Sums of squares for a spin-½ chain with YIY, XX, XZ and ZX terms

Each site n ∈ ℤ has a spin ½, with Pauli matrices Xₙ, Yₙ, Zₙ, and

H = Σₙ [YₙYₙ₊₂ + 0.5 XₙXₙ₊₁ − 0.75 (XₙZₙ₊₁ + ZₙXₙ₊₁)].

Bound the ground-state energy per site, e, by writing H as a constant plus squares.

Bounds are rounded outwards (lower ones down, upper ones up), but values after ≈ are rounded to the nearest. Gaps come from the printed numbers.

Term by term, e ≥ −3. Anticommuting terms do better, with a term shared among its translates where that helps: (−0.375X₁Z₂ − 0.375X₂Z₃)² = 0.28125 and (Y₁Y₃ + 0.5X₁X₂ − 0.375Z₁X₂ − 0.375Z₂X₃)² = 1.53125, so e ≥ −√0.28125 − √1.53125 ≥ −1.768.

A square A†A has a nonnegative mean, and a Pauli string's lies in [−1, 1]. Write ≃ for equality once summed over translates.
A = 6 − Y₂Y₃ + 2X₃X₄ − 3X₃Z₄ − 3Z₃X₄ + 4Y₁Y₃ has A†A = 75 − 8Y₁Y₂ − 12Y₂Y₃ + 24X₃X₄ − 36X₃Z₄ + 18Y₃Y₄ − 36Z₃X₄ + 48Y₁Y₃ ≃ 75 + 24X₁X₂ − 36X₁Z₂ − 2Y₁Y₂ − 36Z₁X₂ + 48Y₁Y₃.
The summand of H is then ≃ (1/48) A†A − 25/16 + (1/24) Y₁Y₂, so e ≥ −25/16 − 1/24 = −77/48 ≈ −1.6042.

A better choice:
B = 6 − 3X₁Z₂ + 2X₂X₃ − 3X₂Z₃ + 4Y₁Y₃ has B†B = 74 − 36X₁Z₂ + 24X₂X₃ − 36X₂Z₃ + 48Y₁Y₃ ≃ 74 + 24X₁X₂ − 72X₁Z₂ + 48Y₁Y₃.
C = 6 + 2X₁X₂ − 3Z₁X₂ − 3Z₂X₃ + 4Y₁Y₃ has C†C = 74 + 24X₁X₂ − 36Z₁X₂ − 36Z₂X₃ + 48Y₁Y₃ ≃ 74 + 24X₁X₂ − 72Z₁X₂ + 48Y₁Y₃.
The summand of H is then ≃ (1/96) B†B + (1/96) C†C − 37/24, so e ≥ −37/24 ≈ −1.5417.

A better choice:
D = 11 + 2X₂X₃ − 3X₂Z₃ − 3Z₂X₃ + 2X₃X₄ − 3X₃Z₄ − 3Z₃X₄ + 3Y₁Y₃ + 4Y₃Y₅ has D†D = 190 + 44X₂X₃ − 66X₂Z₃ + 18Y₂Y₃ − 66Z₂X₃ + 44X₃X₄ − 66X₃Z₄ + 18Y₃Y₄ − 66Z₃X₄ + 66Y₁Y₃ + 26X₂X₄ − 12X₂Z₄ − 12Z₂X₄ + 18Z₂Z₄ + 88Y₃Y₅ + 24Y₁Y₅ ≃ 190 + 88X₁X₂ − 132X₁Z₂ + 36Y₁Y₂ − 132Z₁X₂ + 26X₁X₃ − 12X₁Z₃ + 154Y₁Y₃ − 12Z₁X₃ + 18Z₁Z₃ + 24Y₁Y₅.
E = 9 − iY₃ − 7Y₁Y₂ − X₂Z₃ − 7Y₂Y₃ − Z₂X₃ + 5X₁Z₃ + 10Y₁Y₃ + 4Z₁X₃ + 2Z₁Z₃ has E†E = 327 − 10X₁X₂ − 266Y₁Y₂ − 4Z₁X₂ − 8Z₁Z₂ + 2X₂X₃ − 4X₂Z₃ − 264Y₂Y₃ − 4Z₂X₃ − 2Z₂Z₃ − 50X₁X₃ + 170X₁Z₃ + 318Y₁Y₃ + 168Z₁X₃ + 44Z₁Z₃ ≃ 327 − 8X₁X₂ − 4X₁Z₂ − 530Y₁Y₂ − 8Z₁X₂ − 10Z₁Z₂ − 50X₁X₃ + 170X₁Z₃ + 318Y₁Y₃ + 168Z₁X₃ + 44Z₁Z₃.
F = 1 − Y₁Y₃ − Z₁Z₃ + Y₃Y₅ has F†F = 4 − 2X₁X₃ − 2Y₁Y₃ − 2Z₁Z₃ + 2Y₃Y₅ − 2Y₁Y₅ ≃ 4 − 2X₁X₃ − 2Z₁Z₃ − 2Y₁Y₅.
The summand of H is then ≃ 0.00567 D†D + 0.00039 E†E + 0.06 F†F − 1.44483 + 0.00416 X₁X₂ + 0.00258 Y₁Y₂ + 0.00156 Z₁X₂ + 0.0039 Z₁Z₂ − 0.00792 X₁X₃ + 0.00174 X₁Z₃ + 0.0028 Y₁Y₃ + 0.00252 Z₁X₃ + 0.00078 Z₁Z₃ − 0.01608 Y₁Y₅, so e ≥ −1.48887, after subtracting the sizes of the leftover strings.

Matrix-product states of bond dimension χ give e ≤ −1.168 (χ = 2), −1.255 (χ = 4), −1.259 (χ = 8) and −1.260 (χ = 16 to 32). From its unrounded means, the best has ⟨D†D⟩ = 13.3, ⟨E†E⟩ = 52 and ⟨F†F⟩ = 1.642. With their weights these contribute 0.075 + 0.020 + 0.099 = 0.194 to its excess of about 0.229 over −1.48887, and the leftover strings the rest. The best product state found has −1.041, which puts the correlation energy at about 0.219. Gaps to −1.260 below are fractions of that.

A semidefinite program finds the best squares built from all strings, of limited length, in a window of sites, with leftover terms of H bounded by their size:

most factors | most sites spanned | window | strings | e ≥ | gap | time
1 | 1 | 4 | 13 | −2.582 | 604% | 0.02 s
1 | 1 | 12 | 37 | −2.582 | 604% | 0.03 s
2 | 2 | 4 | 40 | −1.5412 | 128% | 0.02 s
2 | 2 | 10 | 112 | −1.400 | 64% | 0.1 s
2 | 3 | 6 | 100 | −1.367 | 49% | 0.1 s
3 | 3 | 4 | 112 | −1.5412 | 128% | 0.07 s
3 | 3 | 6 | 208 | −1.327 | 31% | 0.6 s
2 | 3 | 10 | 184 | −1.342 | 37% | 0.9 s
3 | 3 | 8 | 304 | −1.319 | 27% | 4 s
3 | 4 | 6 | 397 | −1.319 | 27% | 3 s

So −1.319 ≤ e ≤ −1.260. The lower bound comes from the row (3, 4, 6), by a separate certificate that is not printed.

uncertified mean | best row's optimum | trial state
YₙYₙ₊₂ | −0.508 | −0.355
XₙXₙ₊₁ | −0.315 | −0.374
XₙZₙ₊₁ | 0.435 | 0.479
ZₙXₙ₊₁ | 0.435 | 0.479
YₙYₙ₊₁ | 0.153 | 0.161
ZₙZₙ₊₁ | −0.025 | −0.054
XₙXₙ₊₂ | 0.515 | 0.567
XₙZₙ₊₂ | −0.145 | −0.193
ZₙXₙ₊₂ | −0.145 | −0.193